Three-index conditions on a few orbitals: ScCH₂⁺, (6e, 8o)

The model geometry is planar Cs, with these bond lengths in Å: Sc–C 1.84; C–H1 1.14; C–H2 1.11. Angles: H1–C–H2 112°, H1–C–Sc 87°. H is the Coulomb Hamiltonian of 6 electrons in the 8 natural orbitals of a ¹A′ CASSCF/cc-pVDZ solution, with 11 inner orbitals (9 a′, 2 a″) kept full. This finite model is defined by its integrals in double precision, and its lower bounds say nothing about the continuum.

Orbitals (Cs labels; main atomic weights; outer means beyond the valence shells):
1 (a′): σ(C–H1); H1 1s 35%, C 2p 31%, C 2s 24%
2 (a′): σ(Sc–C, C–H1); C 2p 51%, Sc 3d 26%
3 (a″): π(Sc–C); C 2p 53%, Sc 3d 45%
4 (a″): π*(Sc–C); Sc 3d 53%, C 2p 45%
5 (a′): σ*(Sc–C); Sc 3d 53%, C 2p 22%, non-valence 10%
6 (a′): σ*(C–H1); H1 1s 46%, C 2p 32%
7 (a′): partly outer
8 (a″): outer

The determinant Φ with occupations |22200000⟩ lies at −798.4670 hartree. E is H's lowest singlet eigenvalue, in millihartree (mEh) from there, and −E will be called the correlation energy. On which orbitals must T1 and T2′ be imposed to mend the DQG lower bound?

Energy bounds are rounded outwards (lower ones down, upper ones up). The gaps and percentages that follow come from the printed numbers.

⟨H⟩ is linear in the one- and two-electron density matrices (the moments), so its minimum under conditions that every state obeys is a lower bound, here certified in interval arithmetic. The minimizing moments are called the optimum. With annihilators a, occupations n = a†a and their total N, ⟨B†B⟩ ≥ 0 for any linear combination B of monomials aa (D), a†a† (Q) or a†a (G). For aaa (T1) or a†aa (T2), the three-electron terms cancel in ⟨B†B + BB†⟩ ≥ 0. T2′ is ⟨B†B + CC†⟩ ≥ 0, where C is of type a†aa and B adds single annihilators to it. The moments are spin-invariant, and obey the sum rules ⟨X(N − 6)⟩ = ⟨XS_z⟩ = 0 for X = 1 or a†a.

Full CI (606 ¹A′ functions) gives a state Ψ with the leading weights |22200000⟩ 0.901, |22020000⟩ 0.037, |21111000⟩ 0.023, |20202000⟩ 0.0086, |02200200⟩ 0.0041, |12110100⟩ 0.0024 and occupations 1.972, 1.940, 1.883, 0.113, 0.054, 0.021, 0.011, 0.006. Ψ proves E ≤ −122.381 and is numerically exact, so a lower bound's gap to that is its own slack. DQG gives E ≥ −136.00 in 0.2 s, a gap of 13.619 mEh, or 11% of the correlation energy.

Restricted to k orbitals, T1 and T2′ are matrices with one row for each operator, or k(2k² − k + 1) spin-adapted rows. The DQG optimum, with (uncertified) occupations 1.967, 1.929, 1.860, 0.130, 0.064, 0.026, 0.016, 0.009, violates them by over 10⁻⁵ on 1 of the 28 pairs, 21 of the 56 triples and 64 of the 70 quadruples of orbitals. An eigenvalue is the least value of a condition's mean square over B with coefficients of norm 1. Each line below adds the conditions on one of the most violated sets to DQG, or on all sets of a size at once, as separate matrices.
orbitals | rows | lowest eigenvalue | E ≥ | DQG gap closed
{6,7} | 14 | −0.00084 | −135.98 | 0.1%
{1,6,7} | 48 | −0.0023 | −135.76 | 1.8%
{5,6,7} | 48 | −0.0021 | −135.90 | 0.7%
{3,6,7} | 48 | −0.0016 | −135.87 | 1.0%
{1,2,5,6} | 116 | −0.0049 | −135.32 | 5.0%
{1,2,6,7} | 116 | −0.0042 | −135.20 | 5.9%
{2,3,4,5} | 116 | −0.0037 | −135.89 | 0.8%
{1,5,6,7} | 116 | −0.0034 | −135.39 | 4.5%
all pairs | 392 | – | −135.98 | 0.1%
all triples | 2688 | – | −135.58 | 3.1%
all quadruples | 8120 | – | −134.04 | 14%

Now grow the best of those quadruples, 1 [σ(C–H1)], 2 [σ(Sc–C, C–H1)], 6 [σ*(C–H1)] and 7 [partly outer], by adding each time the orbital that exposes the lowest eigenvalue. The DQG optimum violates T1 on the set. Take B₁ = a₇↓a₇↑a₁↑, B₂ = a₆↓a₆↑a₁↑ and B₃ = a₇↑a₆↑a₁↓ (braces are anticommutators).
rounded mean of | Ψ | DQG
{B₁†, B₁} = n₁↑n₇↑n₇↓ + (1−n₁↑)(1−n₇↑)(1−n₇↓) = 1 − n₁↑ − n₇↑ − n₇↓ + n₁↑n₇↑ + n₁↑n₇↓ + n₇↑n₇↓ | 0.01078 | 0.01043
{B₂†, B₂} = n₁↑n₆↑n₆↓ + (1−n₁↑)(1−n₆↑)(1−n₆↓) | 0.00733 | 0.00557
{B₃†, B₃} = n₁↓n₆↑n₇↑ + (1−n₁↓)(1−n₆↑)(1−n₇↑) | 0.00602 | 0.00342
{B₁†, B₂} = [n₁↑ + (1−n₁↑)]a†₇↑a†₇↓a₆↓a₆↑ = a†₇↑a†₇↓a₆↓a₆↑ | 0.00425 | 0.00586
{B₁†, B₃} = −[n₇↑ + (1−n₇↑)]a†₁↑a†₇↓a₆↑a₁↓ = −a†₁↑a†₇↓a₆↑a₁↓ | 0.00159 | 0.00197
{B₂†, B₃} = [n₆↑ + (1−n₆↑)]a†₁↑a†₆↓a₇↑a₁↓ = a†₁↑a†₆↓a₇↑a₁↓ | −0.00159 | −0.00197
For B = 2B₁ − 3B₂ − 3B₃, the last column gives ⟨B†B + BB†⟩ = 4×0.01043 + 9×0.00557 + 9×0.00342 − 12×0.00586 − 12×0.00197 − 18×0.00197 = −0.00679, against 0.06457 in Ψ.
The DQG optimum violates T2′ on the set. Take B₁ = a†₆↓a₇↑a₂↑, B₂ = a†₇↓a₆↑a₂↑ and B₃ = a†₁↓a₂↑a₁↑.
rounded mean of | Ψ | DQG
{B₁†, B₁} = n₂↑(1−n₆↓)n₇↑ + (1−n₂↑)n₆↓(1−n₇↑) = n₆↓ − n₂↑n₆↓ + n₂↑n₇↑ − n₆↓n₇↑ | 0.00634 | 0.00914
{B₂†, B₂} = n₂↑n₆↑(1−n₇↓) + (1−n₂↑)(1−n₆↑)n₇↓ | 0.00907 | 0.00856
{B₃†, B₃} = n₁↑(1−n₁↓)n₂↑ + (1−n₁↑)n₁↓(1−n₂↑) | 0.00480 | 0.00189
{B₁†, B₂} = −[n₂↑ + (1−n₂↑)]a†₇↑a†₇↓a₆↓a₆↑ = −a†₇↑a†₇↓a₆↓a₆↑ | −0.00425 | −0.00586
{B₁†, B₃} = −[n₂↑ + (1−n₂↑)]a†₁↓a†₇↑a₆↓a₁↑ = −a†₁↓a†₇↑a₆↓a₁↑ | 0.00159 | 0.00197
{B₂†, B₃} = −[n₂↑ + (1−n₂↑)]a†₁↓a†₆↑a₇↓a₁↑ = −a†₁↓a†₆↑a₇↓a₁↑ | 0.00159 | 0.00197
For B = B₁ + B₂ − 2B₃, the last column gives ⟨B†B + BB†⟩ = 0.00914 + 0.00856 + 4×0.00189 − 2×0.00586 − 4×0.00197 − 4×0.00197 = −0.00222, against 0.01339 in Ψ. With 116 rows on {1,2,6,7} (0.2 s), E ≥ −135.20: 5.9% of the DQG gap is closed.

Adding orbital 3, 4, 5 or 8 would expose an eigenvalue of −0.0020, −0.0013, −0.0055 or −0.0011, so 5 [σ*(Sc–C)] is next. The previous optimum violates T1 on the enlarged set. Take B₁ = a₇↑a₆↑a₂↑, B₂ = a₆↑a₅↑a₁↑ and B₃ = a₇↑a₆↑a₁↑.
rounded mean of | Ψ | optimum
{B₁†, B₁} = n₂↑n₆↑n₇↑ + (1−n₂↑)(1−n₆↑)(1−n₇↑) = 1 − n₂↑ − n₆↑ − n₇↑ + n₂↑n₆↑ + n₂↑n₇↑ + n₆↑n₇↑ | 0.02519 | 0.02722
{B₂†, B₂} = n₁↑n₅↑n₆↑ + (1−n₁↑)(1−n₅↑)(1−n₆↑) | 0.00467 | 0.00416
{B₃†, B₃} = n₁↑n₆↑n₇↑ + (1−n₁↑)(1−n₆↑)(1−n₇↑) | 0.00227 | 0.00113
{B₁†, B₂} = −[n₆↑ + (1−n₆↑)]a†₂↑a†₇↑a₅↑a₁↑ = −a†₂↑a†₇↑a₅↑a₁↑ | 0.00647 | 0.00749
{B₁†, B₃} = [n₆↑n₇↑ − (1−n₆↑)(1−n₇↑)]a†₂↑a₁↑ = −(1 − n₆↑ − n₇↑)a†₂↑a₁↑ | 0.00488 | 0.00544
{B₂†, B₃} = −[n₁↑n₆↑ − (1−n₁↑)(1−n₆↑)]a†₅↑a₇↑ = (1 − n₁↑ − n₆↑)a†₅↑a₇↑ | 0.00056 | 0.00088
For B = B₁ − B₂ − 4B₃, the last column gives ⟨B†B + BB†⟩ = 0.02722 + 0.00416 + 16×0.00113 − 2×0.00749 − 8×0.00544 + 8×0.00088 = −0.00200, against 0.01868 in Ψ.
The previous optimum violates T2′ on the enlarged set. Take B₁ = a†₅↓a₆↑a₂↑, B₂ = a†₆↓a₆↑a₂↑ and B₃ = a†₆↓a₆↑a₁↑.
rounded mean of | Ψ | optimum
{B₁†, B₁} = n₂↑(1−n₅↓)n₆↑ + (1−n₂↑)n₅↓(1−n₆↑) = n₅↓ − n₂↑n₅↓ + n₂↑n₆↑ − n₅↓n₆↑ | 0.01848 | 0.02104
{B₂†, B₂} = n₂↑n₆↑(1−n₆↓) + (1−n₂↑)(1−n₆↑)n₆↓ | 0.00322 | 0.00229
{B₃†, B₃} = n₁↑n₆↑(1−n₆↓) + (1−n₁↑)(1−n₆↑)n₆↓ | 0.00170 | 0.00086
{B₁†, B₂} = −[n₂↑n₆↑ − (1−n₂↑)(1−n₆↑)]a†₆↓a₅↓ = (1 − n₂↑ − n₆↑)a†₆↓a₅↓ | −0.00061 | −0.00241
{B₁†, B₃} = −[n₆↑ + (1−n₆↑)]a†₂↑a†₆↓a₅↓a₁↑ = −a†₂↑a†₆↓a₅↓a₁↑ | 0.00169 | 0.00393
{B₂†, B₃} = [n₆↑(1−n₆↓) − (1−n₆↑)n₆↓]a†₂↑a₁↑ = (n₆↑ − n₆↓)a†₂↑a₁↑ | 0.00081 | 0.00070
For B = B₁ + 2B₂ − 4B₃, the last column gives ⟨B†B + BB†⟩ = 0.02104 + 4×0.00229 + 16×0.00086 − 4×0.00241 − 8×0.00393 − 16×0.00070 = −0.00832, against 0.02964 in Ψ. With 230 rows on {1,2,5,6,7} (0.5 s), E ≥ −133.60: 18% of the DQG gap is closed.

Adding orbital 3, 4 or 8 would expose an eigenvalue of −0.0016, −0.0021 or −0.0017, so 4 [π*(Sc–C)] is next. The previous optimum violates T2′ on the enlarged set. Take B₁ = a†₂↓a₅↑a₁↑, B₂ = a†₄↓a₅↑a₄↑ and B₃ = a†₂↓a₅↑a₂↑.
rounded mean of | Ψ | optimum
{B₁†, B₁} = n₁↑(1−n₂↓)n₅↑ + (1−n₁↑)n₂↓(1−n₅↑) = n₂↓ − n₁↑n₂↓ + n₁↑n₅↑ − n₂↓n₅↑ | 0.02024 | 0.02367
{B₂†, B₂} = n₄↑(1−n₄↓)n₅↑ + (1−n₄↑)n₄↓(1−n₅↑) | 0.01046 | 0.00906
{B₃†, B₃} = n₂↑(1−n₂↓)n₅↑ + (1−n₂↑)n₂↓(1−n₅↑) | 0.00475 | 0.00317
{B₁†, B₂} = [n₅↑ + (1−n₅↑)]a†₁↑a†₄↓a₄↑a₂↓ = a†₁↑a†₄↓a₄↑a₂↓ | 0.00058 | 0.00017
{B₁†, B₃} = [(1−n₂↓)n₅↑ − n₂↓(1−n₅↑)]a†₁↑a₂↑ = −(n₂↓ − n₅↑)a†₁↑a₂↑ | −0.00511 | −0.00577
{B₂†, B₃} = [n₅↑ + (1−n₅↑)]a†₂↓a†₄↑a₄↓a₂↑ = a†₂↓a†₄↑a₄↓a₂↑ | 0.00335 | 0.00444
For B = B₁ − 2B₂ + 4B₃, the last column gives ⟨B†B + BB†⟩ = 0.02367 + 4×0.00906 + 16×0.00317 − 4×0.00017 − 8×0.00577 − 16×0.00444 = −0.00725, against 0.04128 in Ψ. With 402 rows on {1,2,4,5,6,7} (0.7 s), E ≥ −133.18: 21% of the DQG gap is closed.

Adding orbital 3 or 8 would expose an eigenvalue of −0.0078 or −0.0030, so 3 [π(Sc–C)] is next. The previous optimum violates T1 on the enlarged set. Take B₁ = a₄↑a₃↑a₁↑, B₂ = a₇↑a₂↑a₁↑ and B₃ = a₆↑a₂↑a₁↑.
rounded mean of | Ψ | optimum
{B₁†, B₁} = n₁↑n₃↑n₄↑ + (1−n₁↑)(1−n₃↑)(1−n₄↑) = 1 − n₁↑ − n₃↑ − n₄↑ + n₁↑n₃↑ + n₁↑n₄↑ + n₃↑n₄↑ | 0.00151 | 0.00267
{B₂†, B₂} = n₁↑n₂↑n₇↑ + (1−n₁↑)(1−n₂↑)(1−n₇↑) | 0.00098 | 0.00160
{B₃†, B₃} = n₁↑n₂↑n₆↑ + (1−n₁↑)(1−n₂↑)(1−n₆↑) | 0.00090 | 0.00065
{B₁†, B₂} = [n₁↑ + (1−n₁↑)]a†₃↑a†₄↑a₇↑a₂↑ = a†₃↑a†₄↑a₇↑a₂↑ | 0.00031 | 0.00097
{B₁†, B₃} = [n₁↑ + (1−n₁↑)]a†₃↑a†₄↑a₆↑a₂↑ = a†₃↑a†₄↑a₆↑a₂↑ | −0.00039 | −0.00132
{B₂†, B₃} = [n₁↑n₂↑ − (1−n₁↑)(1−n₂↑)]a†₇↑a₆↑ = −(1 − n₁↑ − n₂↑)a†₇↑a₆↑ | −0.00043 | 0.00029
For B = B₁ − B₂ + 2B₃, the last column gives ⟨B†B + BB†⟩ = 0.00267 + 0.00160 + 4×0.00065 − 2×0.00097 − 4×0.00132 − 4×0.00029 = −0.00151, against 0.00563 in Ψ.
The previous optimum violates T2′ on the enlarged set. Take B₁ = a†₆↓a₅↑a₁↑, B₂ = a†₆↓a₆↑a₂↑ and B₃ = a†₆↓a₄↑a₃↑.
rounded mean of | Ψ | optimum
{B₁†, B₁} = n₁↑n₅↑(1−n₆↓) + (1−n₁↑)(1−n₅↑)n₆↓ = n₆↓ + n₁↑n₅↑ − n₁↑n₆↓ − n₅↑n₆↓ | 0.02947 | 0.03443
{B₂†, B₂} = n₂↑n₆↑(1−n₆↓) + (1−n₂↑)(1−n₆↑)n₆↓ | 0.00322 | 0.00297
{B₃†, B₃} = n₃↑n₄↑(1−n₆↓) + (1−n₃↑)(1−n₄↑)n₆↓ | 0.00218 | 0.00089
{B₁†, B₂} = [(1−n₆↓) + n₆↓]a†₁↑a†₅↑a₆↑a₂↑ = a†₁↑a†₅↑a₆↑a₂↑ | −0.00738 | −0.00821
{B₁†, B₃} = [(1−n₆↓) + n₆↓]a†₁↑a†₅↑a₄↑a₃↑ = a†₁↑a†₅↑a₄↑a₃↑ | −0.00072 | −0.00097
{B₂†, B₃} = [(1−n₆↓) + n₆↓]a†₂↑a†₆↑a₄↑a₃↑ = a†₂↑a†₆↑a₄↑a₃↑ | −0.00039 | −0.00132
For B = B₁ + 3B₂ + 3B₃, the last column gives ⟨B†B + BB†⟩ = 0.03443 + 9×0.00297 + 9×0.00089 − 6×0.00821 − 6×0.00097 − 18×0.00132 = −0.00967, against 0.02245 in Ψ. With 644 rows on {1,2,3,4,5,6,7} (1.8 s), E ≥ −128.87: 52% of the DQG gap is closed.

Orbital 8 [outer] comes last. With 968 rows on {1,2,3,4,5,6,7,8} (4.7 s), E ≥ −123.253: 94% of the DQG gap is closed, and 0.872 mEh (0.71% of the correlation energy) is left.

Leaving one orbital out loses part of the full gain, from DQG to T1 and T2′ on all orbitals:
orbital | occupation in Ψ | E ≥ | share of the full gain lost
1 [σ(C–H1)] | 1.972 | −131.91 | 68%
2 [σ(Sc–C, C–H1)] | 1.940 | −131.76 | 67%
3 [π(Sc–C)] | 1.883 | −131.23 | 63%
4 [π*(Sc–C)] | 0.113 | −130.73 | 59%
5 [σ*(Sc–C)] | 0.054 | −129.78 | 51%
6 [σ*(C–H1)] | 0.021 | −131.42 | 64%
7 [partly outer] | 0.011 | −129.75 | 51%
8 [outer] | 0.006 | −128.87 | 44%

So 7 of the 8 orbitals, with 67% of the rows, bring 56% of what all 8 gain.